Be₂⁷⁺ at a bond length of 2, lowest δg state: bounding the mean distance from a nucleus from both sides by a moment bootstrap

An electron moves around two fixed nuclei on the z axis: A, of charge 4, at z = −1, and B, of charge 4, at z = 1. Its distances are a from A and b from B. E is the lowest level with angular momentum 2 about the z axis. In atomic units, without the constant Coulomb energy between A and B,
  H = −∇²/2 + V, with V = −4/a − 4/b.
Take it as known from a trial state that E ≤ −2.57162. The trial state's other means are not bounds, however. The task is to bound the mean distance from a nucleus in the exact state, without a basis set.

The configurations are |a − b| ≤ 2 ≤ a + b. Let c = (a² + b² − 4)/(2ab), the cosine of the angle between the directions to A and B. The lowest state is unique and has no nodes beyond those that its symmetry forces, so it is χ times a function of a and b that is symmetric in a and b, where χ = (x + iy)². As ∇²χ = 0, ∇²(χf) = χΔf, where Δf = ∇²f + 2∇χ·∇f/χ. Then
  |∇a|² = 1, |∇b|² = 1, ∇a·∇b = c, Δa = 6/a, Δb = 6/b.
The quantity to bound is the mean of O = a/2 + b/2. In the trial state, which comes from a large variational calculation, this mean is about 2.132 (computed).

Let ψ be the lowest state, ⟨X⟩ the mean of X with weight |ψ|², and g = ∇ ln(ψ/χ). For any function f, ⟨f(H − E)⟩ = 0, which after integrating by parts reads
  ⟨f|g|²/2 + f(V − E) − Δf/4⟩ = 0.
For any vector field Y, integrating by parts gives
  ⟨Y·g + div Y/2⟩ = 0,
where div includes the weight |χ|², so that div(h∇v) = ∇h·∇v + hΔv. Here Y and ∇f must stay bounded near the charges, have no jumps, and grow at most like a power, so that no boundary term is left. The bootstrap keeps a few of these identities, forgets that they come from a wave function, and allows any probability distribution of the configuration and of g that satisfies them. The bound is the most extreme mean of any allowed distribution. An identity that this distribution already satisfies can't improve it alone. One that it violates may not either, if other distributions tie with it. To prove a bound, add the identities with multipliers, so that f and Y become sums. Completing the square in g gives
  ⟨f(V − E) − Δf/4 + div Y/2 − |Y|²/(2f)⟩ ≤ 0, provided that f ≥ 0.
As f ≥ 0, this stays true with E raised to −2.57162. Call the function in these brackets U. Then if O + U ≥ C everywhere, ⟨O⟩ ≥ C, and if O − U ≤ C everywhere, ⟨O⟩ ≤ C. “Proved” means that this was verified rigorously for all configurations by Bernstein subdivision. Proved bounds are rounded outwards. Limits are for ε → 0⁺, and a vanishing probability can still add to a mean that is large there. The distributions are rounded, so they meet even the kept identities only to within about 3% of their terms.

Each round scans a list of 16 simple identities for single additions, taking each f with its matching Y. It also looks for groups, by adding all the identities up to some degree and, if they gain, dropping the least useful in turn. It sets aside additions that gain too little, are numerically doubtful, or would bring more than 6 new identities or 14 in all. Of the rest it keeps the one with the largest estimate of ln(old gap/new gap)/(n + 1), even if another has a better bound. Here n is the number of identities added, and the gap is to the trial state's mean of O. Any other additions shown are picked afterwards, and only if their bounds are worse and don't nearly tie. The tests on the distributions also come afterwards, and play no part in the choice.

First the lower bound. Start with (1) and (2):
  (1) f = 1: ⟨|g|²⟩/2 − 4⟨1/a⟩ − 4⟨1/b⟩ − E = 0.
  (2) Y = ∇a + ∇b: ⟨∇a·g⟩ + ⟨∇b·g⟩ + 3⟨1/a⟩ + 3⟨1/b⟩ = 0.
With f = 0.1 and Y = 0.2∇a + 0.2∇b, ⟨O⟩ ≥ 1.43 is proved.
The allowed distribution with the smallest ⟨O⟩ is about this one (computed), which no wave function has:
  probability 1 at a = 2.43, b = 0.43 (on the axis, on the side of B), with g = −2∇a − 2∇b

Round 1. Some of the candidate identities, tested on this distribution with E = −2.57162:
  (3) f = a + b: ⟨(a + b)|g|²⟩/2 − 3⟨1/a⟩/2 − 3⟨1/b⟩/2 − 8 − 4⟨a/b⟩ − 4⟨b/a⟩ − E⟨a + b⟩ = 0.
    Here the left side is 22.9 − 0.6 − 3.5 − 8.0 − 22.6 − 0.7 + 7.4 ≈ −5.1.
  (4) Y = a∇a + b∇b: ⟨a∇a·g⟩ + ⟨b∇b·g⟩ + 7 = 0.
    Here the left side is −9.72 − 1.72 + 7.00 ≈ −4.44.
  (5) Y = a∇b + b∇a: ⟨b∇a·g⟩ + ⟨a∇b·g⟩ + 3⟨a/b⟩ + 3⟨b/a⟩ + ⟨c⟩ = 0.
    Here the left side is −1.7 − 9.7 + 17.0 + 0.5 + 1.0 ≈ 7.1.
  (6) f = ab: ⟨ab|g|²⟩/2 − 3⟨a/b⟩/2 − 3⟨b/a⟩/2 − 4⟨a⟩ − 4⟨b⟩ − ⟨c⟩/2 − E⟨ab⟩ = 0.
    Here the left side is 8.36 − 8.48 − 0.27 − 9.72 − 1.72 − 0.50 + 2.69 ≈ −9.64.
  (7) Y = ab∇a + ab∇b: ⟨ab∇a·g⟩ + ⟨ab∇b·g⟩ + ⟨a(7 + c)⟩/2 + ⟨b(7 + c)⟩/2 = 0.
    Here the left side is −4.18 − 4.18 + 9.72 + 1.72 ≈ 3.08.
  (8) f = a³ + b³: ⟨(a³ + b³)|g|²⟩/2 − 6⟨a⟩ − 6⟨b⟩ − 4⟨a³/b⟩ − 4⟨a²⟩ − 4⟨b³/a⟩ − 4⟨b²⟩ − E⟨a³ + b³⟩ = 0.
    Here the left side is 115 − 15 − 3 − 133 − 24 − 0.1 − 0.7 + 37 ≈ −24.
  (9) Y = a³∇b + b³∇a: ⟨b³∇a·g⟩ + ⟨a³∇b·g⟩ + 3⟨a³/b⟩ + 3⟨b³/a⟩ + 3⟨a²c⟩/2 + 3⟨b²c⟩/2 = 0.
    Here the left side is −0.3 − 57 + 100 + 0.10 + 9 + 0.3 ≈ 52.
  (10) Y = a³∇a + b³∇b: ⟨a³∇a·g⟩ + ⟨b³∇b·g⟩ + 9⟨a²⟩/2 + 9⟨b²⟩/2 = 0.
    Here the left side is −57.4 − 0.3 + 26.6 + 0.8 ≈ −30.3.
Adding identities to those kept so far would give (computed):
  (6) and (7): no gain (meaning under about 1% of what is left to gain)
  (3), (4) and (5): ⟨O⟩ ≥ 1.94
  (8), (9) and (10): ⟨O⟩ ≥ 1.81
Keep (3), (4) and (5). Leaving one of them out would give, for example (computed):
  (3) and (4) alone: ⟨O⟩ ≥ 1.60
  (3) and (5) alone: ⟨O⟩ ≥ 1.86
With f = 1.98 + 0.185a + 0.185b and Y = (2 − 0.2a + 0.8b)∇a + (2 + 0.8a − 0.2b)∇b, ⟨O⟩ ≥ 1.929 is proved.
The allowed distribution with the smallest ⟨O⟩ is about this one (computed), which no wave function has:
  probability 0.953 at a = 2.18, b = 1.42 (on the side of B), with g = −1.02∇a − 1.31∇b
  probability 0.047 at a = 3.5, b = 1.5 (on the axis, on the side of B), with g = −0.861∇a − 1.55∇b
  probability 0.1ε at a = 1/ε + 2, b = 1/ε (far away, on the axis, on the side of B), with g = −1.62∇a − 1.62∇b

Round 2. Some of the candidate identities, tested on this distribution with E = −2.57162:
  (6) as above.
    Here the left side tends to +∞.
  (7) as above.
    Here the left side tends to −∞.
Adding identities to those kept so far would give (computed):
  (6) and (7): ⟨O⟩ ≥ 2.083
Keep (6) and (7). With f = 7.012 − 0.776a − 0.776b + 0.1ab and Y = (6.1 − 1.3a + 0.5b + 0.003ab)∇a + (6.1 + 0.5a − 1.3b + 0.003ab)∇b, ⟨O⟩ ≥ 2.082 is proved.
The allowed distribution with the smallest ⟨O⟩ is about this one (computed), which no wave function has:
  probability 0.57 at a = 2.06, b = 1.19 (on the side of B), with g = −0.85∇a − 1.18∇b
  probability 0.43 at a = 3.05, b = 2.32 (on the side of B), with g = −0.933∇a − 1.3∇b

Round 3. Some of the candidate identities, tested on this distribution with E = −2.57162:
  (11) f = a²b + ab²: ⟨(a²b + ab²)|g|²⟩/2 − 3⟨a²/b⟩/2 − 7⟨a⟩/2 − 3⟨b²/a⟩/2 − 7⟨b⟩/2 − 4⟨a²⟩ − 8⟨ab⟩ − ⟨ac⟩ − 4⟨b²⟩ − ⟨bc⟩ − E⟨a²b + ab²⟩ = 0.
    Here the left side is 42.2 − 5.6 − 8.7 − 1.7 − 5.9 − 25.7 − 35.5 − 1.4 − 12.5 − 1.0 + 53.7 ≈ −2.1.
  (12) Y = a²b∇b + ab²∇a: ⟨ab²∇a·g⟩ + ⟨a²b∇b·g⟩ + 7⟨a²⟩/2 + 7⟨b²⟩/2 + 2⟨abc⟩ = 0.
    Here the left side is −15.6 − 22.8 + 22.5 + 10.9 + 5.5 ≈ 0.5.
  (13) Y = a²b∇a + ab²∇b: ⟨a²b∇a·g⟩ + ⟨ab²∇b·g⟩ + 8⟨ab⟩ + ⟨a²c⟩/2 + ⟨b²c⟩/2 = 0.
    Here the left side is −21.4 − 16.6 + 35.5 + 1.9 + 1.0 ≈ 0.4.
  (14) f = a² + b²: ⟨(a² + b²)|g|²⟩/2 − 7 − 4⟨a²/b⟩ − 4⟨a⟩ − 4⟨b²/a⟩ − 4⟨b⟩ − E⟨a² + b²⟩ = 0.
    Here the left side is 18.4 − 7.0 − 15.0 − 9.9 − 4.6 − 6.7 + 24.5 ≈ −0.3.
  (15) Y = a²∇b + b²∇a: ⟨b²∇a·g⟩ + ⟨a²∇b·g⟩ + 3⟨a²/b⟩ + 3⟨b²/a⟩ + ⟨ac⟩ + ⟨bc⟩ = 0.
    Here the left side is −5.4 − 11.6 + 11.3 + 3.5 + 1.4 + 1.0 ≈ 0.2.
  (16) Y = a²∇a + b²∇b: ⟨a²∇a·g⟩ + ⟨b²∇b·g⟩ + 4⟨a⟩ + 4⟨b⟩ = 0.
    Here the left side is −10.7 − 5.8 + 9.9 + 6.7 ≈ 0.1.
  (8) as above.
    Here the left side is 46.9 − 14.9 − 10.1 − 37.8 − 25.7 − 8.9 − 12.5 + 60.5 ≈ −2.5.
  (9) as above.
    Here the left side is −11.5 − 31.8 + 28.3 + 6.7 + 5.8 + 3.0 ≈ 0.5.
  (10) as above.
    Here the left side is −29.6 − 12.2 + 28.9 + 14.0 ≈ 1.1.
Adding identities to those kept so far would give (computed):
  (11), (12) and (13): ⟨O⟩ ≥ 2.114
  (14), (15) and (16): ⟨O⟩ ≥ 2.100
  (15): no gain
  (16): no gain
  (8), (9) and (10): ⟨O⟩ ≥ 2.107
Keep (11), (12) and (13). Leaving one of them out would give, for example (computed):
  (11) and (12) alone: ⟨O⟩ ≥ 2.103
  (11) and (13) alone: ⟨O⟩ ≥ 2.107
With f = 6.651 + 0.272a + 0.272b − 0.72ab + 0.0375a²b + 0.0375ab² and Y = (5.953 − 0.4a + 1.62b − 0.86ab + 0.06a²b + 0.025ab²)∇a + (5.953 + 1.62a − 0.4b − 0.86ab + 0.025a²b + 0.06ab²)∇b, ⟨O⟩ ≥ 2.1134 is proved.
The allowed distribution with the smallest ⟨O⟩ is about this one (computed), which no wave function has:
  probability 0.553 at a = 1.94, b = 1.35 (on the side of B), with g = −0.92∇a − 1.11∇b
  probability 0.42 at a = 3.22, b = 2.32 (on the side of B), with g = −0.895∇a − 1.26∇b
  probability 0.027 at a = 2.63, b = 0.63 (on the axis, on the side of B), with g = −0.731∇a − 1.33∇b
  probability 0.06ε³ at a = 1/ε + 2, b = 1/ε (far away, on the axis, on the side of B), with g = −1.13∇a − 1.13∇b

Round 4. Some of the candidate identities, tested on this distribution with E = −2.57162:
  (15) as above.
    Here the left side is −5.6 − 11.8 + 11.1 + 3.7 + 1.5 + 1.0 ≈ −0.1.
  (14) as above.
    Here the left side is 18.4 − 7.0 − 14.9 − 10.0 − 4.9 − 7.0 + 25.5 ≈ 0.1.
  (16) as above.
    Here the left side is −11.2 − 5.9 + 10.0 + 7.0 ≈ −0.1.
  (8) as above.
    Here the left side is 48.7 − 15.0 − 10.4 − 39.3 − 26.5 − 9.3 − 13.1 + 65.0 ≈ 0.1.
  (10) as above.
    Here the left side is −32.7 − 12.3 + 29.8 + 14.8 ≈ −0.4.
  (9) as above.
    Here the left side is −11.7 − 34.3 + 29.4 + 7.0 + 6.4 + 3.1 ≈ −0.1.
Adding identities to those kept so far would give (computed):
  (15): ⟨O⟩ ≥ 2.1147
  (8), (10), (14) and (16): ⟨O⟩ ≥ 2.1212
  (9): ⟨O⟩ ≥ 2.1142
  (16): ⟨O⟩ ≥ 2.1157
Keep (8), (10), (14) and (16). Leaving one of them out would give, for example (computed):
  (8), (14) and (16) alone: ⟨O⟩ ≥ 2.1173
  (10), (14) and (16) alone: ⟨O⟩ ≥ 2.1176
With f = 4.7865 + 2.2716a + 2.2716b − 0.41a² − 1.387ab − 0.41b² + 0.044a³ + 0.0776a²b + 0.0776ab² + 0.044b³ and Y = (4.624 + 1.94a + 3.016b − 0.67a² − 1.7ab + 0.07a³ + 0.16a²b + 0.04ab²)∇a + (4.624 + 3.016a + 1.94b − 1.7ab − 0.67b² + 0.04a²b + 0.16ab² + 0.07b³)∇b, ⟨O⟩ ≥ 2.1208 is proved.

Now the upper bound. Start with (1) and (2).
No bound is found with these alone, so the search first adds (3) and (5).
With f = −0.11 + 0.54a + 0.54b and Y = (0.2 + 0.9b)∇a + (0.2 + 0.9a)∇b, ⟨O⟩ ≤ 2.223 is proved.
The allowed distribution with the largest ⟨O⟩ is about this one (computed), which no wave function has:
  probability 0.601 at a = 1.7, b = 1.7 (in the midplane), with g = −∇a − ∇b
  probability 0.39 at a = 4.06, b = 2.06 (on the axis, on the side of B), with g = −0.643∇a − 1.21∇b
  probability 0.009 at a = 1, b = 1 (between A and B, in the midplane), with g = −1.13∇a − 1.13∇b

Round 1. Some of the candidate identities, tested on this distribution with E = −2.57162:
  (4) as above.
    Here the left side is −4.27 − 2.83 + 7.00 ≈ −0.10.
  (11) as above.
    Here the left side is 42.0 − 6.2 − 9.1 − 2.2 − 6.4 − 32.7 − 40.1 − 1.9 − 13.6 − 1.1 + 66.6 ≈ −4.7.
  (12) as above.
    Here the left side is −16.3 − 28.4 + 28.6 + 11.9 + 7.6 ≈ 3.4.
  (14) as above.
    Here the left side is 18.4 − 7.0 − 16.6 − 10.5 − 5.8 − 7.3 + 29.8 ≈ 1.0.
  (15) as above.
    Here the left side is −5.3 − 14.2 + 12.5 + 4.3 + 1.9 + 1.1 ≈ 0.3.
  (16) as above.
    Here the left side is −14.2 − 5.3 + 10.5 + 7.3 ≈ −1.7.
  (13) as above.
    Here the left side is −28.4 − 16.3 + 40.1 + 3.5 + 1.1 ≈ 0.0.
Adding identities to those kept so far would give (computed):
  (4): ⟨O⟩ ≤ 2.199
  (14), (15) and (16): ⟨O⟩ ≤ 2.143
  (11), (12) and (13): ⟨O⟩ ≤ 2.140
Keep (11), (12) and (13). Leaving one of them out would give, for example (computed):
  (11) and (12) alone: ⟨O⟩ ≤ 2.177
  (11) and (13) alone: no gain
With f = 1.4643 + 0.59a + 0.59b + 0.01323a²b + 0.01323ab² and Y = (1.53 + 1.2b − 0.04a²b + 0.07ab²)∇a + (1.53 + 1.2a + 0.07a²b − 0.04ab²)∇b, ⟨O⟩ ≤ 2.1407 is proved.
The allowed distribution with the largest ⟨O⟩ is about this one (computed), which no wave function has:
  probability 0.56 at a = 2.99, b = 2.23 (on the side of B), with g = −0.889∇a − 1.18∇b
  probability 0.44 at a = 2, b = 1.1 (on the side of B), with g = −0.84∇a − 1.22∇b
  probability 0.4ε³ at a = 1/ε + 2, b = 1/ε (far away, on the axis, on the side of B), with g = −1.13∇a − 1.13∇b

Round 2. Some of the candidate identities, tested on this distribution with E = −2.57162:
  (16) as above.
    Here the left side is −10.9 − 5.9 + 10.2 + 6.9 ≈ 0.3.
  (15) as above.
    Here the left side is −5.5 − 11.8 + 11.5 + 3.6 + 1.5 + 1.1 ≈ 0.4.
  (4) as above.
    Here the left side is −3.99 − 3.00 + 7.00 ≈ 0.01.
Adding identities to those kept so far would give (computed):
  (16): ⟨O⟩ ≤ 2.1354
  (15): ⟨O⟩ ≤ 2.1369
  (4): ⟨O⟩ ≤ 2.1402
Keep (16). With f = 0.9207 + 0.4682a + 0.4682b + 0.02293a²b + 0.02293ab² and Y = (1.012 + 0.88b + 0.018a² − 0.038a²b + 0.09ab²)∇a + (1.012 + 0.88a + 0.018b² + 0.09a²b − 0.038ab²)∇b, ⟨O⟩ ≤ 2.1355 is proved.
The allowed distribution with the largest ⟨O⟩ is about this one (computed), which no wave function has:
  probability 0.538 at a = 1.95, b = 1.31 (on the side of B), with g = −0.889∇a − 1.17∇b
  probability 0.45 at a = 3.19, b = 2.28 (on the side of B), with g = −0.868∇a − 1.22∇b
  probability 0.012 at a = 2.4, b = 0.4 (on the axis, on the side of B), with g = −0.617∇a − 1.45∇b
  probability 0.074ε³ at a = 1/ε + 2, b = 1/ε (far away, on the axis, on the side of B), with g = −1.13∇a − 1.13∇b

Round 3. Some of the candidate identities, tested on this distribution with E = −2.57162:
  (7) as above.
    Here the left side is −7.69 − 8.21 + 9.53 + 6.58 ≈ 0.21.
  (6) as above.
    Here the left side is 8.3 − 2.3 − 1.0 − 10.1 − 6.9 − 0.3 + 12.0 ≈ −0.3.
  (8) as above.
    Here the left side is 46.8 − 15.1 − 10.4 − 39.5 − 26.8 − 9.2 − 13.1 + 65.5 ≈ −1.8.
  (9) as above.
    Here the left side is −11.4 − 34.0 + 29.6 + 6.9 + 6.4 + 3.2 ≈ 0.7.
  (10) as above.
    Here the left side is −32.1 − 12.0 + 30.1 + 14.7 ≈ 0.7.
  (4) as above.
    Here the left side is −3.97 − 2.97 + 7.00 ≈ 0.06.
  (15) as above.
    Here the left side is −5.4 − 11.8 + 11.2 + 3.6 + 1.5 + 1.0 ≈ 0.1.
Adding identities to those kept so far would give (computed):
  (7): ⟨O⟩ ≤ 2.1353
  (6) and (7): ⟨O⟩ ≤ 2.1351
  (4): ⟨O⟩ ≤ 2.1353
  (8), (9) and (10): ⟨O⟩ ≤ 2.1327
  (15): no gain
Keep (8), (9) and (10). Leaving one of them out would give, for example (computed):
  (8) and (9) alone: ⟨O⟩ ≤ 2.1333
  (8) and (10) alone: ⟨O⟩ ≤ 2.1348
With f = 0.2974 + 0.33593a + 0.33593b + 0.016a³ + 0.01536a²b + 0.01536ab² + 0.016b³ and Y = (0.4188 + 0.532b + 0.039a² + 0.005a³ − 0.005a²b + 0.045ab² + 0.025b³)∇a + (0.4188 + 0.532a + 0.039b² + 0.025a³ + 0.045a²b − 0.005ab² + 0.005b³)∇b, ⟨O⟩ ≤ 2.13278 is proved.
The allowed distribution with the largest ⟨O⟩ is about this one (computed), which no wave function has:
  probability 0.449 at a = 2.08, b = 1.29 (on the side of B), with g = −0.859∇a − 1.18∇b
  probability 0.41 at a = 2.72, b = 2.2 (on the side of B), with g = −0.952∇a − 1.13∇b
  probability 0.075 at a = 4.1, b = 3 (on the side of B), with g = −0.917∇a − 1.24∇b
  probability 0.037 at a = 1.5, b = 0.8 (on the side of B), with g = −0.848∇a − 1.2∇b
  probability 0.029 at a = 2.9, b = 0.9 (on the axis, on the side of B), with g = −0.674∇a − 1.38∇b

Round 4. Some of the candidate identities, tested on this distribution with E = −2.57162:
  (15) as above.
    Here the left side is −5.8 − 11.5 + 11.0 + 3.8 + 1.4 + 1.0 ≈ −0.1.
  (14) as above.
    Here the left side is 18.0 − 7.0 − 14.7 − 10.0 − 5.1 − 7.0 + 25.8 ≈ 0.0.
  (4) as above.
    Here the left side is −3.95 − 3.02 + 7.00 ≈ 0.03.
Adding identities to those kept so far would give (computed):
  (14) and (15): ⟨O⟩ ≤ 2.13225
  (4): no gain
Keep (14) and (15). Leaving one of them out would give, for example (computed):
  (15) alone: ⟨O⟩ ≤ 2.13271
  (14) alone: no gain
With f = 0.14456 + 0.19655a + 0.19655b + 0.075a² + 0.075b² + 0.0121a³ + 0.007481a²b + 0.007481ab² + 0.0121b³ and Y = (0.243 + 0.272b + 0.0995a² + 0.09b² − 0.005a³ + 0.0093a²b + 0.013ab² + 0.027b³)∇a + (0.243 + 0.272a + 0.09a² + 0.0995b² + 0.027a³ + 0.013a²b + 0.0093ab² − 0.005b³)∇b, ⟨O⟩ ≤ 2.13228 is proved.

Together, 2.1208 ≤ ⟨O⟩ ≤ 2.13228.